Sum-rule bounds on the polarizability of HOK

HOK is linear, in the order H–O–K along z. It has O–H = 0.96 Å and O–K = 2.19 Å. Ĥ is the Coulomb Hamiltonian of 6 electrons (22 more are frozen) in 6 orbitals: 8σ² 3π⁴ of Hartree–Fock (RHF) in def2-TZVPD, and the 3 virtual combinations spanning their coupled response to an electric field along z. Its rounded integrals define a finite-basis problem, not the continuum one. Energies are in Eh, with totals counted from E(RHF) = −674.639 Eh. The Fock levels are 8σ −0.473 (78% on O), 3π −0.327 (99% on O), v₁ 0.296 and v₂ 0.337. Percentages are uncertified weights of orbitals on atoms and, below, of vectors in excitations i → a of the RHF determinant (only the largest are listed).

ψ is the lowest of 55 ¹A₁ states (in C₂v). An excited state n, at ω above it, has strength s = |⟨n|Z|ψ⟩|², where Z sums the electrons' coordinates. Bound α_zz = 2Σs/ω in atomic units, from the sums m_k = Σsωᵏ, which are expectation values in ψ, and a sharp floor under ω. Bounds are rounded outwards. Widths are taken from the printed bounds; other table entries, intermediate steps and diagnostics use unrounded values.

Z takes ψ into 54 excited ¹A₁ states, as 53% 8σ → v₁ and 46% 3π → v₂. The lowest (99% 3π → v₂) has ω ≥ Δ = 0.405. Both ψ and Δ come from an untimed diagonalization, and are then verified. The sums are m₀ = 4.16502, m₁ = 2.07918, m₂ = 1.05989 and m₃ = 0.566889. Putting every ω at Δ gives Unsöld's α_zz ≤ 2m₀/Δ = 8.3300/0.405 ≈ 20.6. The mean is a₁ = m₁/m₀ = 0.49920, so by convexity α_zz ≥ 8.3300/0.49920 ≈ 16.68. With the variance b₁² = m₂/m₀ − a₁² ≈ 0.00527, the worst case is a 2×2 matrix with elements a₁, b₁ and a* that has one level at Δ. That needs a* = 0.405 + 0.00527/(0.49920 − 0.405) ≈ 0.461, so α_zz ≤ 8.3300/(0.49920 − 0.00527/0.4610) ≈ 17.08. From m₃ the true element is a₂ ≈ 1.221, and 8.3300/(0.49920 − 0.00527/1.221) ≈ 16.832 is a lower bound again. In general the sums through m_2k fix k Lanczos steps, and α_zz = 2m₀/(a₁ − b₁²/(a₂ − b₂²/…)). As the derivatives of 1/ω alternate in sign, this is too low when cut off after a_k (Gauss), and too high when closed by the a* that puts a pole at Δ (Radau):
k | a_k | b_k | a* | α_zz ≥ | ≤ | width/middle
1 | 0.4992 | 0.07263 | 0.4610 | 16.68 | 17.08 | 2.4%
2 | 1.221 | 0.5047 | 0.7402 | 16.832 | 16.891 | 0.35%
3 | 1.451 | 0.7115 | 1.117 | 16.857 | 16.872 | 0.089%
4 | 1.420 | 0.8379 | 2.721 | 16.8671 | 16.8706 | 0.021%

The 4 steps take 0.3 ms. At k = 2, Gauss puts the rounded strengths 4.124 at 0.492 and 0.041 at 1.228, and Radau 0.641 at 0.405, 3.510 at 0.512 and 0.014 at 1.543. The uncertified spectrum's main lines are 0.837 at 0.433 (91% 3π → v₂) and 3.30 at 0.509 (91% 8σ → v₁). Radau's pole at Δ gives 19% of its bound, but that level is dark. The upper side has 36% of the unrounded slack. The oscillator strengths sum to 2m₁ = 4.16, against 6 active electrons.

For comparison, coupled Hartree–Fock with all electrons and all of def2-TZVPD gives α_zz = 22.5 (uncertified). At a frequency ν < 0.405, 2/ω becomes 1/(ω − ν) + 1/(ω + ν). At k = 4, the ν² coefficient of α_zz lies in [70.46, 70.72], and α_zz(ν) in:
ν | k = 1 | k = 2 | k = 4
0.12 | [17.71, 18.28] | [17.893, 17.992] | [17.9481, 17.9565]
0.24 | [21.7, 23.4] | [22.07, 22.47] | [22.249, 22.312]
0.36 | [34.7, 52.8] | [36.1, 42.2] | [37.5, 39.8]

Changing O–K from 2.19 Å, with new orbitals:
O–K | Δ | m₀ | a₁ | b₁ | α_zz at k = 1 | at k = 4
1.90 Å | 0.459 | 4.793 | 0.5315 | 0.0604 | [18.03, 18.28] | [18.1244, 18.1246]
2.60 Å | 0.349 | 3.822 | 0.4467 | 0.0717 | [17.11, 17.62] | [17.3921, 17.3990]

So α_zz is lower at 2.19 Å than at any other value shown.